Sums of squares for the gap of a qutrit chain with a matrix-product ground state

On an infinite chain with the states |0⟩, |1⟩, |2⟩, Ω has amplitudes ⋯A(s₁)A(s₂)⋯, where
A(0) = [[0,0,0], [0,0,1], [−2,2,0]]
A(1) = [[0,0,0], [0,0,0], [2,0,0]]
A(2) = [[1,−1,0], [0,−1,0], [0,0,2]]
In H = Σhᵢ, each h projects 3 adjacent sites on the kernel of their density matrix in Ω. Bound the bulk gap Δ.

All bounds are rounded outwards (lower ones down, upper ones up). The percentage width comes from the printed bounds, as does the percentage after “at least”, which is rounded down.

The entries of A(s₁)A(s₂)A(s₃) give the 3-site states that occur in Ω:
(1,1): 2|200⟩ − 2|201⟩ + |222⟩
(1,2): −2|200⟩ − |222⟩
(1,3): −2|202⟩
(2,1): −2|002⟩ + 2|012⟩ − 4|020⟩ + 4|021⟩ + 2|200⟩ − 2|201⟩
(2,2): −2|012⟩ + 4|020⟩ − 2|200⟩ − |222⟩
(2,3): 2|000⟩ + 4|022⟩ − 2|202⟩ + |220⟩
(3,1): −4|000⟩ + 4|001⟩ − 2|022⟩ + 2|122⟩ − 4|202⟩ + 4|212⟩ − 8|220⟩ + 8|221⟩
(3,2): 4|000⟩ + 2|022⟩ − 4|212⟩ + 8|220⟩
(3,3): 4|002⟩ − 2|120⟩ + 4|200⟩ + 8|222⟩
They span 9 of 27 dimensions. Products of length 3 span all 3×3 matrices and 4 sites have exactly 9 zero-energy states. So on any longer stretch those differ only by their end indices, and Ω is the infinite chain's only one. The range of h, split into the parts P that it does not mix, is the orthogonal complement, spanned by these orthogonal vectors (squared norms in brackets):
P₁: φ₁ = |010⟩ (1); φ₂ = |011⟩ (1); φ₃ = |100⟩ (1); φ₄ = |101⟩ (1); φ₅ = |102⟩ (1); φ₆ = |110⟩ (1); φ₇ = |111⟩ (1); φ₈ = |112⟩ (1); φ₉ = |121⟩ (1); φ₁₀ = |210⟩ (1); φ₁₁ = |211⟩ (1)
P₂: φ₁₂ = |000⟩ − 3|212⟩ − 2|220⟩ (14); φ₁₃ = 61|000⟩ − 28|022⟩ + 27|212⟩ − 10|220⟩ (5334)
P₃: φ₁₄ = |001⟩ − 2|122⟩ (5); φ₁₅ = 8|001⟩ + 4|122⟩ − 5|221⟩ (105)
P₄: φ₁₆ = 3|002⟩ + |021⟩ + |200⟩ − 2|222⟩ (15); φ₁₇ = 9|002⟩ + 8|021⟩ + 60|120⟩ − 7|200⟩ + 14|222⟩ (3990)
P₅: φ₁₈ = 2|012⟩ + |020⟩ (5)

The transfer map E(X) = ΣA(s)XA(s)ᵀ is [[1,−1,−1,1,0], [0,−1,0,1,0], [0,0,−1,1,0], [0,0,0,1,1], [8,−4,−4,4,4]] on X₁₁,X₁₂,X₂₁,X₂₂,X₃₃ and [[2,−2,0,0], [0,−2,−2,2], [0,0,2,−2], [−2,2,0,−2]] on X₁₃,X₂₃,X₃₁,X₃₂. From (x + 1)²x(x − 1)(x − 5)(x² + 2x − 4)(x² − 2x − 4) = 0 its top eigenvalue is λ = 5, with left eigenvector L = [[2,−1,0], [−1,1,0], [0,0,1]] and right R = [[1,1,0], [1,6,0], [0,0,24]]. The next in modulus is 3.24, so the correlation length is 2.30.

Upper bound. Superpose, with phases zˣ = e^(ikx), the states in which site x has B in place of A, where B(0) = 4e₃₃, B(1) = 4e₂₁, B(2) = 3e₂₃ − 2e₃₁ in matrix units eᵢⱼ. A term of H feels only the copies with B under it, and each φ with N ≠ 0 contributes:
φ | N = ⟨φ|BAA + zABA + z²AAB⟩ | tr(N†LNR)/‖φ‖²
φ₉ | −8z²e₃₁ | 64
φ₁₂ | (6−8z)e₂₁ + (−6+8z)e₂₂ + (4−24z²)e₃₃ | 7354/7 − (240/7) cos k − (2304/7) cos 2k
φ₁₃ | −168ze₁₁ + 168ze₁₂ + (282−600z+112z²)e₂₁ + (−282+600z)e₂₂ + (20−336z+328z²)e₃₃ | 1272.13 − 1280.61 cos k + (52480/889) cos 2k
φ₁₄ | (−8+8z+8z²)e₂₁ + 12z²e₃₃ | 3648/5 − (128/5) cos 2k
φ₁₅ | 30ze₁₁ + (−44+94z+44z²)e₂₁ − 24z²e₃₃ | 7564/35 − (3872/105) cos 2k
φ₁₆ | (12z−4z²)e₁₃ + (−18+36z+8z²)e₂₃ + (−4+4z+4z²)e₃₁ + 8ze₃₂ | 29392/15 − (3072/5) cos k − (2080/3) cos 2k
φ₁₇ | (−84z+28z²)e₁₃ + (−114−12z+124z²)e₂₃ + (28+152z−148z²)e₃₁ − 56ze₃₂ | 223.872 − (33024/665) cos k − (53360/399) cos 2k
φ₁₈ | 8z²e₂₃ + 4ze₃₁ − 4ze₃₂ | 1616/5
The sum 5839.0 − 1979.0 cos k − 1159.7 cos 2k, over λ³tr(LR) = 3750, is the energy per site: 0.7201 at k = 0. Copies 0,1,2,3 sites apart overlap by 62/15, 608/375, 544/625, 0.711, and the Fourier sum of all overlaps is the squared norm per site, 12.76. So Δ ≤ 0.0565. The single mode Σₓe^(ikx)(Oₓ − ⟨O⟩)Ω with O = |2⟩⟨0| and k = 0 gives 0.166. Optimizing B on 1, 2, 3, 4 sites (18, 54, 162, 486 parameters, 1 s) gives Δ ≤ 0.0544, 0.0534, 0.0527, 0.0526 at k = 0.

Lower bounds. Let εₘ be the least nonzero level of m consecutive terms with open ends. Terms more than 2 apart commute, so their products are ≥ 0, and ‖h‖ ≤ 1. Squaring the block and adding its translates, as Knabe did, then gives Δ ≥ (mεₘ − 2²)/(m − 2), which no length below makes positive. More flexibly, a semidefinite program makes Σᵢⱼhᵢhⱼ/(m − |i − j|) − γΣhᵢ/m + Y⊗1 − 1⊗Y ≥ 0 on the block, where Y acts on the excited states of m − 1 terms, within each class of strings that they connect. Over all translates Y cancels and only distant products are missing, so H² ≥ γH and Δ ≥ γ.
m | largest matrix | εₘ ≥ | unknowns in Y | γ | seconds
3 | 43 | 0.1050 | 211 | 0.00157 | 0.3
4 | 119 | 0.0831 | 2376 | 0.0448 | 6
5 | 367 | 0.0808 | – | not run | 0.3

What mattered at m = 3. Each version of that inequality is limited by a worst block state (uncertified), whose products at distance 0, 1, … add up to about the best γ, in units of its energy. With Y = 0 it has 15, 31, 54% of its energy on successive terms, whereas Y forces equal shares.
version | % of its energy in the leading parts of h | products by distance | γ
Y = 0 | P₁: 33, P₂: 31, P₃: 21, P₄: 14, the rest: 1 | 1.000, −0.800, −0.881 | none
full | P₃: 36, P₂: 29, P₄: 23, P₅: 8, the rest: 4 | 1.0000, −0.6086, −0.3898 | 0.00157
The best trial state puts 4, 27, 38, 22, 9% of its energy in P₁, P₂, P₃, P₄, P₅.

So 0.0448 ≤ Δ ≤ 0.0526, a width of 15% of the upper bound. The level ε₅ exceeds Δ by at least 53%. A ring of 9 sites has gap 0.0524 (uncertified).